Bose–Bose mixture on the two-sublattice square lattice at filling 1/4 + 1/4

Each site of the infinite two-sublattice square lattice (A and B sites alternate as on a chessboard) holds any number of bosons a and b, with n = n_a + n_b. An A site (1/2 of all) has 4 neighbours, and a B site has 4 neighbours.
H = −Σ_⟨ij⟩ K_ij + Σ u_i, with K_ij = a_i†a_j + ½b_i†b_j + h.c. and u = 6n_a(n_a − 1) + 6n_b(n_b − 1) + 6n_a n_b, to which B sites add 5n.
Bound e, the lowest energy per site at mean density ⟨n_a⟩ = 1/4 and ⟨n_b⟩ = 1/4.

Bounds and percentage ranges are rounded outwards (lower ends down, upper ends up). Gaps and other percentages come from the printed numbers.

Anderson's bound writes H as a sum of overlapping cluster Hamiltonians h, each at least its lowest level. A chemical potential handles the density: replacing u by v = u + 0.8n_a − 0.7n_b shifts e by 0.025. Each h conserves N = Σ n, so small N can be diagonalized (levels at or near the minimum are rounded down, to certified floors). For the tail of large N, h is bounded by a sum of one-site floors, since K_ij ≤ κ_i + κ_j with κ = n_a + ½n_b, and minimizing over the composition gives u ≥ (9/2)n² − 6n before the shift on B. Of the coefficients of n_a and n_b, the lower is used for n.
A bond, from A to B, has h = −K₁₂ + ¼v₁ + ¼v₂. On |0, ab⟩, |b, a⟩, |a, b⟩, |ab, 0⟩ it is [4.025, −1/2, −1, 0; −1/2, 1.275, 0, −1; −1, 0, 1.275, −1/2; 0, −1, −1/2, 1.525]. For N = 0…2 the lowest levels, with their (N_a, N_b), are 0, −0.3543 (1, 0), 0.142 (1, 1). For whole n the floor is 1.125n² − 2.3n ≥ 2n − 4.1 on A and 1.125n² − 1.05n ≥ 2n − 1.925 on B, so h ≥ 2N − 6.025, which is at least −0.025 from N = 3 on. So e ≥ −0.025 + 2 × (−0.3543) ≥ −0.734.

For the star of bonds around a B site, let h be u − 0.05n_a − 1.04n_b at the centre, plus the mean of u − 0.05n_a − 1.04n_b − 4K over its 4 neighbours. For N = 0…9 the lowest levels, with their (N_a, N_b), are 0, −0.718 (1, 0), −1.163 (2, 0), −1.3287 (2, 1), −1.3291 (1, 3), −0.721 (1, 4), 0.213 (2, 4), 1.471 (3, 4), 3.115 (4, 4), 5.725 (5, 4). For whole n the floor is 4.5n² − 5.05n ≥ 2n − 2.55 on the centre and 1.125n² − 2.5125n ≥ 2n − 4.525 on each of 4 tips, so h ≥ 2N − 20.65, which is at least −0.65 from N = 10 on. The stars add up to H with u replaced by u − 0.05n_a − 1.04n_b, so e ≥ 0.2725 + 1/2 × (−1.3291) ≥ −0.393.

Trial states bound e from above. The best Gutzwiller product of one-site states that was found has probabilities P(0), P(1), … ≈ 0.222, 0.732, 0.046, <0.001, … with |⟨a⟩| = 0.47 and |⟨b⟩| = 0.45 on A, and 0.830, 0.166, 0.004, <0.001, … with |⟨a⟩| = 0.35 and |⟨b⟩| = 0.21 on B. From its unrounded amplitudes, on-site energy 0.627 and hopping −0.842 give e ≤ −0.215. Products of clusters of 2 sites, holding 1/4 of the bonds, give −0.230. Those of 3 sites, holding 1/3 of the bonds, give −0.236.

In the table, a cluster's bonds first have equal weights within a class, each with its share of its ends. Then each u, n_a, n_b and bond gets its own weight. The chemical potential is optimized for every entry. Sectors up to the listed N are certified one by one, on symmetric states, which hold the lowest level by Perron–Frobenius. Gaps from the reweighted bounds to −0.236 are relative to T = 0.834, the size of the hopping energy in the cluster product.
clusters | sites | N ≤ | states in the largest sector | e ≥ (equal) | e ≥ (reweighted) | gap | seconds
bonds | 2 | 18 | 100 | −0.730 | −0.730 | 59% | 0.9
pairs of adjacent bonds | 3, 3 | 5 | 32 | −0.585 | −0.526 | 35% | 0.3
4-rings | 4 | 6 | 118 | −0.515 | −0.515 | 33% | 0.2
stars | 5, 5 | 9 | 581 | −0.425 | −0.393 | 19% | 3
two 4-rings on one bond | 6 | 11 | 58512 | −0.445 | −0.420 | 22% | 98

Once averaged over the lattice's symmetries, a state has the same ⟨n⟩, ⟨u⟩ and ⟨K⟩ throughout each class, and reweighting exploits that. The optimum of the equally weighted stars has these uncertified averages:
part | averages | its best share of the class's u or K
α: 1 A site of degree 4 | ⟨n⟩ = 0.78, ⟨u⟩ = 0.02 | <0.01
β: 4 B sites of degree 1 | ⟨n⟩ = 0.06, ⟨u⟩ = 0.31 | <0.01
4 bonds α–β | ⟨K⟩ = 0.32 | <0.01
γ: 1 B site of degree 4 | ⟨n⟩ = 0.21, ⟨u⟩ = 1.08 | 1.00
δ: 4 A sites of degree 1 | ⟨n⟩ = 0.95, ⟨u⟩ = 0.32 | 1.00
4 bonds γ–δ | ⟨K⟩ = 0.53 | 1.00
After reweighting, and leaving out any cluster whose bonds get almost no weight, ⟨u⟩ = 0.17 on A sites, ⟨u⟩ = 0.87 on B sites and ⟨K⟩ = 0.46 on bonds. Leaving the weights of n, of u or of the bonds unoptimized gives −0.413, −0.406 or −0.409. With all weights free, also making equivalent sites agree on every P(n) up to n = 4 gives −0.392. Thus −0.392 ≤ e ≤ −0.236, and the Gutzwiller bound is too high by 2.5% to 22% of T.

With the hopping scaled by s, using reweighted stars:
s | e ≥ | Gutzwiller e ≤
1/4 | −0.017 | 0.001
1/2 | −0.075 | 0.001
3/4 | −0.199 | −0.043
5/4 | −0.645 | −0.450
3/2 | −0.934 | −0.722
2 | −1.579 | −1.326
As e is concave in s, the true hopping energy at s = 1 is at least (−1.579 + 0.236)/1 = −1.343 and at most (−0.236 + 0.075)/0.5 = −0.322.